Young-diagram inequalities for an SU(5) strip with two sites and one square per cell

For each n ∈ ℤ, the sites aₙ and bₙ have five states (colours), P swaps two sites, and

H = Σₙ [P(aₙ, bₙ) + P(bₙ, aₙ₊₂) + P(aₙ, aₙ₊₁)].

Bound the ground-state energy per cell, e, in exact rationals.

Bounds are rounded outwards (lower ones down, upper ones up), but values after ≈ are rounded to the nearest. The gap and percentages come from the printed bounds.

Averaged over n, let x = ⟨P(aₙ, bₙ) + P(bₙ, aₙ₊₂)⟩/2 and y = ⟨P(aₙ, aₙ₊₁)⟩, so that e = 2x + y. A block here is two groups of sites, with one coupling inside each and one between them. The sum P(A) of all swaps in a group equals Σ(column − row) over the boxes of its Young diagram, which has at most five rows and is written by row lengths. The swaps across are P(A; B) = P(A ∪ B) − P(A) − P(B), and α⊗β → γ gives the diagrams of A, B and A ∪ B. A block's lowest level, averaged over its images under the lattice's symmetries, is a linear inequality on the means, and a linear program combines these.

Single bonds give x ≥ −1 and y ≥ −1, so e ≥ −2 − 1 = −3. Such blocks of three, four, five or six gain nothing in x and y alone.

Bring in the uncoupled p = ⟨P(aₙ, aₙ₊₂)⟩, which must cancel in the end:
- P(a₁, b₁, a₂, b₃, a₄; a₃) is least for [2111]⊗[1] → [21111], at −9 + 5 = −4, so 2x + 2y + p ≥ −4.
- 2P(a₁, a₃; b₁) − P(a₁, a₃) is least for [11]⊗[1] → [111], at 2(−3 + 1) − (−1) = −3, tied with [2]⊗[1] → [21], so 4x − p ≥ −3.
- 2P(a₁, a₃; a₂) − P(a₁, a₃) is least for [11]⊗[1] → [111], at 2(−3 + 1) − (−1) = −3, tied with [2]⊗[1] → [21], so 4y − p ≥ −3.
Then e = (3/8)(2x + 2y + p) + (5/16)(4x − p) + (1/16)(4y − p) ≥ −3/2 − 15/16 − 3/16 = −21/8 = −2.625. An optimal point is x = −7/8, y = −7/8, p = −1/2.

Bring in the uncoupled q = ⟨P(bₙ, aₙ₊₁)⟩, r = ⟨P(aₙ, bₙ₊₁) + P(bₙ, aₙ₊₃)⟩/2 and t = ⟨P(bₙ, bₙ₊₂)⟩, which must cancel in the end:
- P(a₁, a₃, a₄; b₁, a₂, b₂) is least for [111]⊗[21] → [21111], at −9 + 3 − 0 = −6, tied with [21]⊗[111] → [21111], so 3x + 2y + p + q + 2r ≥ −6.
- 4P(b₁, a₂, b₃, a₄; a₃) − P(b₁, a₂, b₃, a₄) is least for [1111]⊗[1] → [11111], at 4(−10 + 6) − (−6) = −10, tied with [211]⊗[1] → [2111], [31]⊗[1] → [311] and [4]⊗[1] → [41], so 8x + 8y − p − 2q − 2r − t ≥ −10.
- P(a₁, b₃, a₄; b₁, a₂, a₃) is least for [111]⊗[21] → [21111], at −9 + 3 − 0 = −6, tied with [21]⊗[111] → [21111], so 2x + 2y + 2p + 2r + t ≥ −6.
- 3P(b₁, a₂, b₃; a₃) − P(b₁, a₂, b₃) is least for [111]⊗[1] → [1111], at 3(−6 + 3) − (−3) = −6, tied with [21]⊗[1] → [211] and [3]⊗[1] → [31], so 6x + 3y − q − r − t ≥ −6.
- 2P(a₁, b₂; a₂) − P(a₁, b₂) is least for [11]⊗[1] → [111], at 2(−3 + 1) − (−1) = −3, tied with [2]⊗[1] → [21], so 2x + 2y − r ≥ −3.
Then e = (7/85)(3x + 2y + p + q + 2r) + (3/170)(8x + 8y − p − 2q − 2r − t) + (11/170)(2x + 2y + 2p + 2r + t) + (4/85)(6x + 3y − q − r − t) + (18/85)(2x + 2y − r) + (33/170)(4x − p) ≥ −42/85 − 3/17 − 33/85 − 24/85 − 54/85 − 99/170 = −87/34 ≈ −2.5588. An optimal point is x = −31/34, y = −25/34, p = −11/17, q = −19/34, r = −5/17, t = −14/17.

All two-group blocks of up to six among seven consecutive sites (ordered a₁, b₁, a₂, …), with 10 unknowns, give e ≥ −2.5279 from 9 inequalities, a separate certificate that is not printed. The uncoupled p, q, r and t were picked with hindsight, by trying subsets of the means in this program's certificate.

From above, take products of antisymmetrized blocks. A swap is −1 inside one, and between blocks its mean is the chance of equal colours. Periods of 1, 2, 3, 4 and 5 cells were searched.
- Single sites, repeated every two cells: give colour 1 to a₁, b₂ and colour 2 to b₁, a₂. Then x = 0 and y = 0, so e ≤ 0.
- Pairs, repeated every three cells: antisymmetrize a₁b₁ in colours {1, 2}, a₂b₂ in colours {3, 4} and a₃b₃ in colours {1, 5}. Then x = (−3×1 + 1/4 + 2×0)/6 = −11/24 and y = (2×0 + 1/4)/3 = 1/12, so e ≤ −5/6 ≈ −0.8333.
- Up to five sites, repeated every five cells: antisymmetrize a₁b₁a₂b₂a₃ in a singlet and b₃a₄b₄a₅b₅ in a singlet. Then x = (−6×1 + 4×1/5)/10 = −13/25 and y = (−3×1 + 2×1/5)/5 = −13/25, so e ≤ −39/25 = −1.56.

Numerically, weighted clusters of 7 sites certify e ≥ −2.329 (0.2 s), and a matrix-product state of bond dimension 32 certifies e ≤ −1.797 (13 s). The gap between the rational bounds −2.5279 (from all two-group blocks) and −39/25 is 0.968, about 40% of the best upper bound's depth below the infinite-temperature energy of 0.6.

The matrix-product state has x = −0.636, y = −0.526, p = −0.044, q = −0.369, r = 0.057 and t = 0.016 (uncertified).